Lowest level of a quantum-well structure with 250 meV barriers

In this cross-section the outer rectangles reach to infinity. The inner columns are 8, 6 and 8 nm wide, and the inner rows, from the top, 3, 4 and 6 nm high.

  1    2    3    4    5
  6    7    8   [9] [10]
 11  [12] [13] [14] [15]
 16  [17] [18] [19]  20
 21   22  [23]  24   25

Brackets mark the well material, with V = 0 and effective mass m = 0.067. Elsewhere V = 250 meV and m = 0.092. Bound the lowest level E of −∇·c∇ + V in the plane, where c = (38.1/m) meV·nm², and its binding energy below the continuum of the quantum wells. Where is the coarse lower bound's slack?

Bounds, including those on the binding energy, are rounded outwards (lower ones down, upper ones up). Gaps and binding energies come from the printed bounds.

In meV and nm, c = 568.7 in the well and 414.1 outside. Motion along any one column or row costs at least that line's one-dimensional lowest level ε.

line | well widths | ε ≥
column 1, 6, 11, 16, 21 | no well | 250
column 2, 7, 12, 17, 22 | 10 nm | 30.5
column 3, 8, 13, 18, 23 | unbounded | 0
column 4, 9, 14, 19, 24 | 13 nm | 20.4
column 5, 10, 15, 20, 25 | 7 nm | 50.1
row 1, 2, 3, 4, 5 | no well | 250
row 6, 7, 8, 9, 10 | unbounded | 0
row 11, 12, 13, 14, 15 | unbounded | 0
row 16, 17, 18, 19, 20 | 22 nm | 8.6
row 21, 22, 23, 24, 25 | 6 nm | 61

The outermost lines put the continuum's edge between 50.1878 and 50.1879. With ε as the potential along the other axis, and the smaller c throughout, the adiabatic bound is E ≥ 17.5 by columns and 18.0 by rows. Hard walls around a 22×10 nm rectangle give E ≤ 568.7×73π²/6050 ≤ 67.8, too high to show binding.

Hersch's method gives each shared border its own number p, and adds p∫ψ² over that border to the energy on one side and −p∫ψ² on the other, which changes nothing in total. Each rectangle then separates into intervals with these Robin coefficients at their ends (c∂ψ/∂n + pψ = 0), and E is at least the lowest rectangle's level. The table gives each interval's two coefficients and its ground state, with rounded constants and coordinates measured within the rectangle, and adds up the exact levels, each rounded down.

rectangle | x ends: ground state | y ends: ground state | level ≥
1 | (open, −146): exp(0.353x) | (−264, open): exp(−0.637y) | 250 − 51.5 − 168.3 = 30.2
2 | (146, 14): sin(0.166x + 0.44) | (−308, open): exp(−0.744y) | 250 + 11.4 − 229.1 = 32.3
3 | (−14, −160): cosh(0.395x − 0.086) | (−252, open): exp(−0.609y) | 250 − 64.5 − 153.4 = 32.1
4 | (160, 52): sin(0.204x + 0.49) | (−312, open): exp(−0.753y) | 250 + 17.3 − 235.1 = 32.2
5 | (−52, open): exp(−0.126x) | (−296, open): exp(−0.715y) | 250 − 6.6 − 211.6 = 31.8
6 | (open, −238): exp(0.575x) | (−190, 264): sinh(0.448(3−y) + 0.87) | 250 − 136.8 − 83.2 = 30.0
7 | (238, 6): sin(0.171x + 0.29) | (−310, 308): cosh(0.749(3−y) + 2.9) | 250 + 12.0 − 232.1 = 29.9
8 | (−6, −108): cosh(0.281x − 0.052) | (−276, 252): cosh(0.668(3−y) + 1.5) | 250 − 32.8 − 184.6 = 32.6
9 | (108, 76): cos(0.181x − 0.81) | (−100, 312): sin(0.142(3−y) + 0.25) | 18.5 + 11.4 = 29.9
10 | (−76, open): exp(−0.134x) | (−46, 296): sin(0.267(3−y) + 0.47) | −10.2 + 40.6 = 30.4
11 | (open, −312): exp(0.753x) | (−32, 190): sin(0.198(4−y) + 0.41) | 250 − 235.1 + 16.2 = 31.1
12 | (312, −40): sin(0.0954x + 0.17) | (−46, 310): sin(0.209(4−y) + 0.37) | 5.1 + 24.8 = 29.9
13 | (40, −16): cos(0.0682x − 0.80) | (−34, 276): sin(0.220(4−y) + 0.43) | 2.6 + 27.5 = 30.1
14 | (16, 96): cos(0.137x − 0.20) | (−2, 100): cos(0.185y + 0.019) | 10.6 + 19.4 = 30.0
15 | (−96, open): exp(−0.169x) | (194, 46): cos(0.287y − 0.87) | −16.3 + 46.7 = 30.4
16 | (open, −318): exp(0.768x) | (294, 32): sin(0.254y + 0.34) | 250 − 244.2 + 26.6 = 32.4
17 | (318, −56): sin(0.0336x + 0.060) | (216, 46): sin(0.228y + 0.54) | 0.6 + 29.6 = 30.2
18 | (56, 18): cos(0.140x − 0.61) | (102, 34): cos(0.182y − 0.78) | 11.0 + 18.9 = 29.9
19 | (−18, 230): sin(0.128(8−x) + 0.31) | (236, 2): sin(0.192y + 0.43) | 9.2 + 21.0 = 30.2
20 | (−230, open): exp(−0.555x) | (256, −194): sinh(0.468y + 0.99) | 250 − 127.8 − 90.7 = 31.5
21 | (open, −62): exp(0.150x) | (open, −294): exp(0.710y) | 250 − 9.3 − 208.8 = 31.9
22 | (62, −210): cosh(0.507x + 0.30) | (open, −216): exp(0.522y) | 250 − 106.6 − 112.7 = 30.7
23 | (210, 188): cos(0.292x − 0.90) | (open, −102): exp(0.179y) | 48.3 − 18.3 = 30.0
24 | (−188, 158): cosh(0.454(8−x) + 1.2) | (open, −236): exp(0.570y) | 250 − 85.4 − 134.5 = 30.1
25 | (−158, open): exp(−0.382x) | (open, −256): exp(0.618y) | 250 − 60.3 − 158.3 = 31.4

Hence E ≥ 29.9, set by rectangles 7, 9, 12 and 18. Subdividing tightens this. Each row below uses the optimal p on its grid for the lower bound, and Rayleigh–Ritz with piecewise biquadratic functions for the upper one. Those end in exponential tails.

parts per inner side | per open side | numbers p | lower | upper | gap/binding | time
1 | 1 | 40 | 30.19 | 33.49 | 18% | 5 ms
2 | 2 | 180 | 31.10 | 31.71 | 3.3% | 20 ms
4 | 4 | 760 | 31.40 | 31.56 | 0.86% | 60 ms
8 | 8 | 3120 | 31.504 | 31.543 | 0.21% | 0.3 s
16 | 17 | 13284 | 31.5315 | 31.5412 | 0.052% | 2.1 s

It binds by 18.6466 to 18.6564 meV (the table divides by the first), where the adiabatic bound allows 32.2 and the certificate 20.3.

With undivided rectangles, the best p makes all 25 levels equal, and their Lagrange multipliers act as probabilities. On the best trial state the 25 inequalities have a total slack of 31.5412 − 30.19 ≈ 1.4. The shares, uncertified, are:

rectangle | multiplier | trial probability | slack
18 | 24.4% | 25.2% | 7.3%
19 | 18.5% | 18.5% | 11.5%
14 | 15.0% | 14.7% | 12.7%
13 | 10.4% | 11.5% | 3.4%
17 | 9.9% | 10.3% | 3.3%
23 | 6.7% | 5.1% | 7.4%
12 | 4.4% | 4.9% | 0.2%
9 | 3.8% | 3.6% | 4.8%
15 | 2.6% | 2.0% | 3.4%
10 | 1.4% | 1.0% | 0.4%
24 | 0.7% | 0.8% | 17.8%
8 | 0.6% | 0.7% | 4.9%
22 | 0.5% | 0.6% | 12.8%
20 | 0.4% | 0.4% | 9.2%
the other eleven together | 0.7% | 0.7% | 0.9%